Charge transfer with four strictly correlated electrons on 10 sites of a simple cubic lattice

A finite lattice model has four electrons, at most two per site. The sites are A (1,0,0), B (2,0,0), C (0,1,0), D (1,1,0), E (2,1,0), F (1,0,1), G (0,1,1), H (1,1,1), J (2,1,1), K (2,1,2). The screened pair energy 200 exp(−r/5)/r is rounded to w = 164, 107, 82, 67, 57, 50, 40 at squared distances r² = 1, 2, 3, 4, 5, 6, 8. A pair on one site has w = 490. For 0 ≤ x ≤ 1 the mean occupations are ρ = A 0.3, B x, C 0.3, D 2 − x, E 0.3, F 0.2, G 0.2, H 0.3, J 0.2, K 0.2. A plan is a mixture of configurations (lists of occupied sites) with these means, and V(x) is the least mean repulsion of any plan.

The pair energies are
    A   B   C   D   E   F   G   H   J   K
A 490 164 107 164 107 164  82 107  82  50
B     490  57 107 164 107  50  82 107  57
C         490 164  67  82 164 107  57  40
D             490 164 107 107 164 107  57
E                 490  82  57 107 164  67
F                     490 107 164 107  82
G                         490 164  67  57
H                             490 164 107
J                                 490 164
K                                     490

Lower bounds. For a potential u on the sites, let c be the least of repulsion minus summed u over the 615 configurations. Averaging over a plan gives V(x) ≥ c + Σ u_i ρ_i(x), a line of slope u_B − u_D. Each u below is optimal at the stated x, and a configuration that attains c is in brackets.
1. At x = 0, u = (231, 92, 221, 691, 221, 142, 117, 271, 117, 0) has c = 1253 − 1884 = −631 (ADDH) and Σuρ = 1740.4 − 599x, so V ≥ 1109.4 − 599x.
2. At x = 1, u = (221, 201, 114, 507, 221, 142, 60, 199, 117, 0) has c = 788 − 1128 = −340 (ABDH) and Σuρ = 1304.3 − 306x, so V ≥ 964.3 − 306x.
3. Lines 1 and 2 cross at x ≈ 0.50, where u = (222, 115, 181, 614, 206, 133, 93, 239, 132, 0) has c = 681 − 1149 = −468 (ACDJ) and Σuρ = 1554 − 499x, so V ≥ 1086 − 499x.
4. Lines 1 and 3 cross at x ≈ 0.23, where u = (247, 115, 222, 670, 222, 157, 118, 264, 132, 0) has c = 1114 − 1719 = −605 (ADDJ) and Σuρ = 1707.9 − 555x, so V ≥ 1102.9 − 555x.
5. Lines 2 and 3 cross at x ≈ 0.63, where u = (219, 155, 147, 566, 215, 150, 93, 225, 143, 0) has c = 681 − 1093 = −412 (ADEG) and Σuρ = 1451 − 411x, so V ≥ 1039 − 411x.
6. Lines 1 and 4 cross at x ≈ 0.15, where u = (247, 108, 229, 691, 229, 150, 125, 271, 125, 0) has c = 1253 − 1900 = −647 (ADDH) and Σuρ = 1754.8 − 583x, so V ≥ 1107.8 − 583x.
7. Lines 3 and 4 cross at x ≈ 0.30, where u = (222, 115, 182, 615, 207, 132, 93, 239, 132, 0) has c = 681 − 1151 = −470 (ACDJ) and Σuρ = 1556.4 − 500x, so V ≥ 1086.4 − 500x.
8. Lines 3 and 5 cross at x ≈ 0.53, where u = (231, 149, 165, 590, 215, 150, 93, 231, 149, 0) has c = 681 − 1135 = −454 (ACDJ) and Σuρ = 1511 − 441x, so V ≥ 1057 − 441x.
9. Lines 2 and 5 cross at x ≈ 0.71, where u = (236, 204, 129, 530, 229, 150, 75, 207, 125, 0) has c = 788 − 1177 = −389 (ABDH) and Σuρ = 1370.3 − 326x, so V ≥ 981.3 − 326x.
10. Lines 4 and 6 cross at x ≈ 0.18, where u = (254, 115, 229, 684, 229, 157, 125, 271, 132, 0) has c = 1253 − 1893 = −640 (ADDH) and Σuρ = 1745.7 − 569x, so V ≥ 1105.7 − 569x.
11. Lines 5 and 9 cross at x ≈ 0.68, where u = (219, 155, 129, 530, 197, 150, 75, 207, 125, 0) has c = 681 − 1021 = −340 (ADEG) and Σuρ = 1355.6 − 375x, so V ≥ 1015.6 − 375x.
12. Lines 2 and 9 cross at x = 0.85, where u = (226, 201, 119, 517, 226, 147, 65, 204, 122, 0) has c = 788 − 1148 = −360 (ABDH) and Σuρ = 1333.3 − 316x, so V ≥ 973.3 − 316x.

Upper bounds. At both ends, and wherever the highest line changes, a plan attains it:
x = 0: 0.3 ADDH + 0.2 CDDK + 0.2 DDEF + 0.1 CDDJ + 0.1 DDEG + 0.1 DDGJ costs 0.3·1253 + 0.2·972 + 0.2·1114 + 0.1·1089 + 0.1·1089 + 0.1·985 = 1109.4.
Lines 1 and 6, x = 1.6/16 = 0.1: 0.2 ADDK + 0.1 ADDH + 0.1 BDDH + 0.1 CDDF + 0.1 CDDJ + 0.1 CDEH + 0.1 DDEF + 0.1 DDEG + 0.1 DDGJ costs 0.2·982 + 0.1·1253 + 0.1·1114 + 0.1·1114 + 0.1·1089 + 0.1·773 + 0.1·1114 + 0.1·1089 + 0.1·985 = 1049.5.
Lines 6 and 10, x = 2.1/14 = 0.15: 0.2 ADDK + 0.15 CDEH + 0.15 DDEF + 0.1 ADDH + 0.1 BDDG + 0.1 CDDJ + 0.1 DDGJ + 0.05 BDDH + 0.05 CDDF costs 0.2·982 + 0.15·773 + 0.15·1114 + 0.1·1253 + 0.1·968 + 0.1·1089 + 0.1·985 + 0.05·1114 + 0.05·1114 = 1020.35.
Lines 10 and 4, x = 2.8/14 = 0.2: 0.2 ADDK + 0.2 CDEH + 0.1 ADDJ + 0.1 BDDG + 0.1 BDDH + 0.1 CDDF + 0.1 DDEF + 0.1 DDGJ costs 0.2·982 + 0.2·773 + 0.1·1114 + 0.1·968 + 0.1·1114 + 0.1·1114 + 0.1·1114 + 0.1·985 = 991.9.
Lines 4 and 7, x = 16.5/55 = 0.3: 0.2 ADDK + 0.2 BDDH + 0.2 CDEF + 0.1 ADDJ + 0.1 BDDG + 0.1 CDEH + 0.1 DDGJ costs 0.2·982 + 0.2·1114 + 0.2·666 + 0.1·1114 + 0.1·968 + 0.1·773 + 0.1·985 = 936.4.
Lines 7 and 3, x = 0.4: 0.2 CDEF + 0.1 ADDJ + 0.1 ADDK + 0.1 ADEH + 0.1 BCDH + 0.1 BDDG + 0.1 BDDH + 0.1 BDDK + 0.1 DDGJ costs 0.2·666 + 0.1·1114 + 0.1·982 + 0.1·813 + 0.1·681 + 0.1·968 + 0.1·1114 + 0.1·875 + 0.1·985 = 886.4.
Lines 3 and 8, x = 29/58 = 0.5: 0.2 ADEH + 0.2 BDDG + 0.2 BDDK + 0.1 ACDJ + 0.1 BCDH + 0.1 CDEF + 0.1 DDFJ costs 0.2·813 + 0.2·968 + 0.2·875 + 0.1·681 + 0.1·681 + 0.1·666 + 0.1·1025 = 836.5.
Lines 8 and 5, x = 18/30 = 0.6: 0.2 ADEH + 0.2 BDDK + 0.1 ADGJ + 0.1 BCDH + 0.1 BCDJ + 0.1 BDDF + 0.1 BDDG + 0.1 CDEF costs 0.2·813 + 0.2·875 + 0.1·609 + 0.1·681 + 0.1·599 + 0.1·1025 + 0.1·968 + 0.1·666 = 792.4.
Lines 5 and 11, x = 23.4/36 = 0.65: 0.2 BDDK + 0.15 ADEH + 0.15 BCDH + 0.15 BDDF + 0.1 ADEG + 0.1 BCDJ + 0.05 ADGJ + 0.05 BDGJ + 0.05 CDEF costs 0.2·875 + 0.15·813 + 0.15·681 + 0.15·1025 + 0.1·681 + 0.1·599 + 0.05·609 + 0.05·545 + 0.05·666 = 771.85.
Lines 11 and 9, x = 34.3/49 = 0.7: 0.2 ADEH + 0.2 BDDK + 0.1 ADEG + 0.1 BCDF + 0.1 BCDH + 0.1 BCDJ + 0.1 BDDF + 0.1 BDGJ costs 0.2·813 + 0.2·875 + 0.1·681 + 0.1·624 + 0.1·681 + 0.1·599 + 0.1·1025 + 0.1·545 = 753.1.
Lines 9 and 12, x = 8/10 = 0.8: 0.2 ADEH + 0.2 BCDF + 0.2 BDDK + 0.1 ABDH + 0.1 BCDJ + 0.1 BDEG + 0.1 BDGJ costs 0.2·813 + 0.2·624 + 0.2·875 + 0.1·788 + 0.1·599 + 0.1·649 + 0.1·545 = 720.5.
Lines 12 and 2, x = 9/10 = 0.9: 0.2 ABDH + 0.1 ADEK + 0.1 BCDF + 0.1 BCDH + 0.1 BCDJ + 0.1 BDDK + 0.1 BDEF + 0.1 BDEG + 0.1 BDGJ costs 0.2·788 + 0.1·609 + 0.1·624 + 0.1·681 + 0.1·599 + 0.1·875 + 0.1·731 + 0.1·649 + 0.1·545 = 688.9.
x = 1: 0.3 ABDH + 0.2 BCDK + 0.2 BDEF + 0.1 BCDJ + 0.1 BDEG + 0.1 BDGJ costs 0.3·788 + 0.2·482 + 0.2·731 + 0.1·599 + 0.1·649 + 0.1·545 = 658.3.
Mixing neighbouring plans attains it in between, so V is exact throughout. Its greatest sag below its end-to-end chord is 47.35, and relative to that the largest gap was 55% with 2 lines, 18% with 3 or 4, 5.9% with 5 to 8, 2.2% with 9 or 10 and 1.1% with 11.

At a kink two potentials are optimal, so their difference stops a combination of counts n from fluctuating:
x | slope | in every optimal plan
0.1 | −599 → −583 | n(AB) − n(DHK) = −2
0.15 | −583 → −569 | n(ABFJ) − n(D) = −1
0.2 | −569 → −555 | n(BFJK) − n(D) = −1
0.3 | −555 → −500 | 5n(BJK) + 2n(E) − 3n(C) − 6n(D) = −7, and also n(CD) = 2
0.4 | −500 → −499 | n(F) − n(CDE) = −2
0.5 | −499 → −441 | 34n(B) + 17n(FJ) + 9n(AE) − 8n(H) − 16n(C) − 24n(D) = −14, and also n(ABF) = 1
0.6 | −441 → −411 | n(B) − n(HJ) − 2n(A) − 3n(C) − 4n(D) = −7, and also n(ACD) = 2
0.65 | −411 → −375 | n(ABFK) − n(D) = 0
0.7 | −375 → −326 | 49n(B) + 32n(E) + 17n(A) = 49, and also n(AB) = 1
0.8 | −326 → −316 | 3n(K) − 7n(ACG) − 10n(D) = −17, and also n(ACDG) = 2
0.9 | −316 → −306 | n(BK) − n(D) = 0
For any bias b between −499 and −441, V(x) − bx is least at x = 0.5.